Second-order perturbation theory made rigorous: a lower bound on the ²P energy of Ba⁴⁹⁺

In Ba⁴⁹⁺, N = 7 electrons move around a fixed nucleus of charge Z = 56. In atomic units their nonrelativistic Hamiltonian is H = Σ h_i + Σ 1/r_ij, with h = −½∇² − Z/r and the second sum over the 21 pairs. We bound E, the lowest energy with total spin S = 1/2, orbital angular momentum L = 1 and even parity, in the continuum and not just in a basis set. H conserves those and the z components of S and L, so we fix them all. States and levels of H always mean those of this sector. Working is shown rounded, but the final bounds have been verified in interval arithmetic from the exact integrals. Bounds on E are rounded outwards, and the windows between them come from the printed numbers. Some other working uses unrounded values, so its last digits may not match, and a number printed as zero may only be small.

Shells and pairs
The levels of h are −Z²/2n², which is −1568 for the K shell (1s) and −392 for the L shell (2s and 2p). Call everything orthogonal to them external, or X. There h ≥ −Z²/18 = −174.2. The lowest occupation of the shells is K²L⁵, with a one-electron energy of −(13/8)Z² = −5096. Its only ²P term comes from the configuration 1s² 2s 2p⁴. Call it Φ. Here are the hydrogenic pair states ψ, with the mean number of pairs that Φ has in each. The last column is the squared norm of the part of ψ/r₁₂ in which both electrons are external.
pair | number | ⟨r₁₂⟩ | ⟨1/r₁₂⟩ | both external
1s² ¹S | 1 | 0.03906 | 35.00 | 601
1s2s ¹S | 1/2 | 0.1102 | 12.98 | 114
1s2s ³S | 3/2 | 0.1118 | 10.52 | 3.10
1s2p ¹P° | 2 | 0.09122 | 14.55 | 59.2
1s2p ³P° | 6 | 0.09610 | 12.64 | 13.7
2s² ¹S | 0 | 0.1512 | 8.422 | –
2s2p ¹P° | 2 | 0.1201 | 10.72 | 40.2
2s2p ³P° | 2 | 0.1590 | 7.438 | 4.99
2p² ¹S | 1/3 | 0.1220 | 12.14 | 103
2p² ³P | 4 | 0.1289 | 9.188 | 11.3
2p² ¹D | 5/3 | 0.1261 | 10.37 | 40.3
The pairs 2s² ¹S and 2p² ¹S have the same symmetry. The element between them is 0.03371 for r₁₂.

The upper bound
Summed over the pairs, the repulsion is 35.00 + (1/2)·12.98 + (3/2)·10.52 + 2·14.55 + 6·12.64 + 2·10.72 + 2·7.438 + (1/3)·12.14 + 4·9.188 + (5/3)·10.37 = 256.6, so the hydrogenic state has the energy −4839.4. With Z − q in place of Z in its orbitals, it has −(13/8)(Z² − q²) + 4.582(Z − q). That is least at q = 1.41, and gives E ≤ −4842.6. Hydrogenic orbitals with the separate charges 55.6 for 1s, 54.1 for 2s and 53.1 for 2p, made orthogonal in order of n, give E ≤ −4844.6.

Floors under the other states
Bazley's inequality says that 1/r₁₂ ≥ Π(Π r₁₂ Π)⁻¹Π for any projector Π on pair states. For each pair we may choose Π according to where the other electrons are, since that commutes with everything that acts on the pair. Take Π to project on the KK, KL or LL pair states, whichever makes the number of K electrons 2. The resulting Hamiltonian conserves the occupation of the shells. With two K electrons, each pair within the K and L shells keeps a repulsion of 1/⟨r₁₂⟩. The exception is 2s² ¹S with 2p² ¹S, whose 2 × 2 matrix has to be inverted. That gives them 7.050 and 8.735, with −1.948 between them. All other pairs keep nothing.

In K²L⁴X, the K and L electrons must have spin 0 or 1. Of such terms, 1s² 2s² 2p² with 1s² 2p⁴ ³P keeps the least repulsion, 25.60 + 9.075 + 3·8.943 + 10.96 + 3·10.41 + 7.050 + 8.325 + 3·6.288 + 7.758 = 145.7 in 1s² 2s² 2p², likewise 157.1 in 1s² 2p⁴, and −1.1 between them. The lower eigenvalue of that matrix is 145.6. In the same way, each other occupation that occurs in the sector has a floor under its energy.
occupation | one-electron energy ≥ | lowest term | repulsion kept | floor
K²L⁴X | −4878.2 | 1s² 2s² 2p² with 1s² 2p⁴ ³P | 145.6 | −4732.6
K²L³X² | −4660.4 | 1s² 2s² 2p with 1s² 2p³ ²P° | 103.0 | −4557.5
KL⁶ | −3920.0 | – | 0 | −3920.0
KL⁵X | −3702.2 | – | 0 | −3702.2
KL⁴X² | −3484.4 | – | 0 | −3484.4
L⁶X | −2526.2 | – | 0 | −2526.2
L⁵X² | −2308.4 | – | 0 | −2308.4
Of the remaining occupations that symmetry doesn't rule out, K²L²X³ has the lowest floor, −4374.6.
Φ itself keeps a repulsion of 204.3, for an energy of −4891.7. So far, then, E ≥ −4891.8.

Treating Φ exactly
We needn't give up any repulsion in Φ. Let μ = ⟨Φ|H|Φ⟩ = −4839.4, and let R = (H − μ)Φ be the residual. Divide the states orthogonal to Φ into parts, such that H is at least the operator that equals μ + g_c on part c, and let w_c be the squared norm of R in that part. For a state aΦ + Σ χ_c, completing the square in each χ_c gives
⟨H − μ + x⟩ ≥ x|a|² + Σ [2 Re(a⟨χ_c|R⟩) + (x + g_c)|χ_c|²] ≥ [x − Σ w_c/(x + g_c)]|a|².
So E ≥ μ − x whenever every x + g_c is positive and x ≥ Σ w_c/(x + g_c). This is the Feshbach–Schur, or Löwdin, bound. Each gap g_c is a floor less μ.

Since Φ is an eigenstate of Σ h_i, R is just the part of (Σ 1/r_ij)Φ that is orthogonal to Φ. Its weight in K²L³X² is 2·40.2 + 2·4.99 + (1/3)·103 + 4·11.3 + (5/3)·40.3 = 237. Its weight in K²L⁴X can be estimated from the spherical mean Y(r) of the potential that an outer electron feels from the others. The external part of Y times its orbital has a squared norm of ⟨Y²⟩ less the part within K and L, which is 4182 − 3721 = 461 for 2s and 4901 − 4461 = 440 for 2p. That adds up to 2223 over the outer electrons, and with exchange and the other moves it is 1882. Its whole squared norm is the variance σ² = 3420, and the lowest gap is g = 106.7. Temple's inequality would give x = σ²/g = 32.0. Our inequality with a single part needs x(x + 106.7) = 3420, or x = 25.8. But not all of R lies at the lowest floor. With one part for each occupation, x = 16.8:
part | weight w | gap g | w/(x + g)
K²L⁴X | 1882 | 106.7 | 15.2
K²L³X² | 237 | 281.9 | 0.8
KL⁶ | 106 | 919.4 | 0.1
KL⁵X | 316 | 1137 | 0.3
KL⁴X² | 263 | 1355 | 0.2
L⁶X | 15.6 | 2313 | 0.0
L⁵X² | 601 | 2531 | 0.2

Step 1
We can divide a part further by the hydrogenic shell n of its external electrons, counting the continuum as n = ∞. Beyond shell n, each has h ≥ −Z²/2(n + 1)². At each step we try separating the next shell wherever we can, as far as n = 4 for one external electron and n = 3 for two.

Fixing the angular momentum l of a lone external electron fixes the parity of the others and limits their L, which can rule out their lowest term. In each part of K²L⁴X that isn't yet divided by l, we try separating the l with the most weight among those that would raise the floor.

The Hamiltonian H′ behind the floors discards D = H − H′ ≥ 0, whose mean in Φ is Δ = 256.6 − 204.3 = 52.3. With P = |Φ⟩⟨Φ|, our bound amounts to dropping (1 − P)D(1 − P). If we drop (1 − τP)D(1 − τP) instead, R is multiplied by τ, and Φ loses (1 − τ)²Δ. Writing s = Σ w_c/(x + g_c), the condition becomes x ≥ (1 − τ)²Δ + τ²s, which at the best τ is x ≥ sΔ/(s + Δ).

Of the seven divisions that we try, we list the best two.
try | x falls by
separate n = 3 in K²L⁴X | 3.5
separate l = 1 in K²L⁴X | 0.4
use the discarded repulsion | 3.8
So we use the discarded repulsion. Then x = 13.0, with s = 17.3.

Step 2
Of the seven divisions that we try, we list the best three.
try | x falls by
separate n = 3 in K²L⁴X | 2.2
separate l = 1 in K²L⁴X | 0.2
separate n = 3 in K²L³X² | 0.1
So we separate n = 3 in K²L⁴X. Then x = 10.8, with:
part | weight w | gap g | w/(x + g)
K²L⁴X with n = 3 for X | 670 | 106.7 | 5.7
K²L⁴X with n ≥ 4 for X | 1212 | 183.0 | 6.3

Step 3
The floors don't need any repulsion in Φ. So where Π would put a pair's electron back in the L shell to make K²L⁵, we can instead project on pairs with that electron in shell n = 3. The largest eigenvalue of r₁₂ is under 13.62/Z with a K partner and 16.81/Z with an L partner, so that shell's floor in K²L⁴X rises by 56(2/13.62 + 4/16.81) = 21.5. But Φ then keeps only its KK repulsion, so Δ grows to 231.0.

Of the eight divisions that we try, we list the best three.
try | x falls by
separate l = 1 in K²L⁴X with n = 3 for X | 0.1
separate n = 4 in K²L⁴X | 0.5
separate n = 3 in K²L³X² | 0.1
let the n = 3 electron of K²L⁴X feel the repulsion | −1.2
So we separate n = 4 in K²L⁴X. Then x = 10.3, with:
part | weight w | gap g | w/(x + g)
K²L⁴X with n = 4 for X | 186 | 183.0 | 1.0
K²L⁴X with n ≥ 5 for X | 1026 | 218.2 | 4.5

Step 4
Of the eight divisions that we try, we list the best three.
try | x falls by
separate l = 1 in K²L⁴X with n = 3 for X | 0.1
separate l = 1 in K²L⁴X with n ≥ 5 for X | 0.0
separate n = 3 in K²L³X² | 0.1
let the n = 3 electron of K²L⁴X feel the repulsion | −1.0
We keep a try only if it lowers x by at least 0.2, before rounding. Here none does, so we stop.

The proof
Take x = 10.3. The lowest gap of any state is 106.7, so every x + g_c is positive, and Σ w_c/(x + g_c) = 670.13/117.03 + 185.96/193.26 + 1025.7/228.54 + 237.11/292.22 + 105.89/929.68 + 316.20/1147.5 + 262.56/1365.2 + 15.612/2323.5 + 600.81/2541.2 = 12.81. With Δ = 52.32, that makes sΔ/(s + Δ) = 10.29 ≤ x. So E ≥ μ − 10.3, with μ ≥ −4839.4.

Result
−4849.7 ≤ E ≤ −4844.6. The window of 5.1 is 2.0% of the hydrogenic state's repulsion, where Bazley's inequality alone left 47.2. For comparison, we try the hydrogenic states of six other terms, each at its best q. Three come out below our window, and the highest of those is 1s² 2s² 2p³ with 1s² 2p⁵ ²P°. It has a repulsion of 4.401Z, so with q = 1.35 its energy is at most −4852.5. That proves that the lowest ²P state lies at least 2.8 above the lowest ²P° state.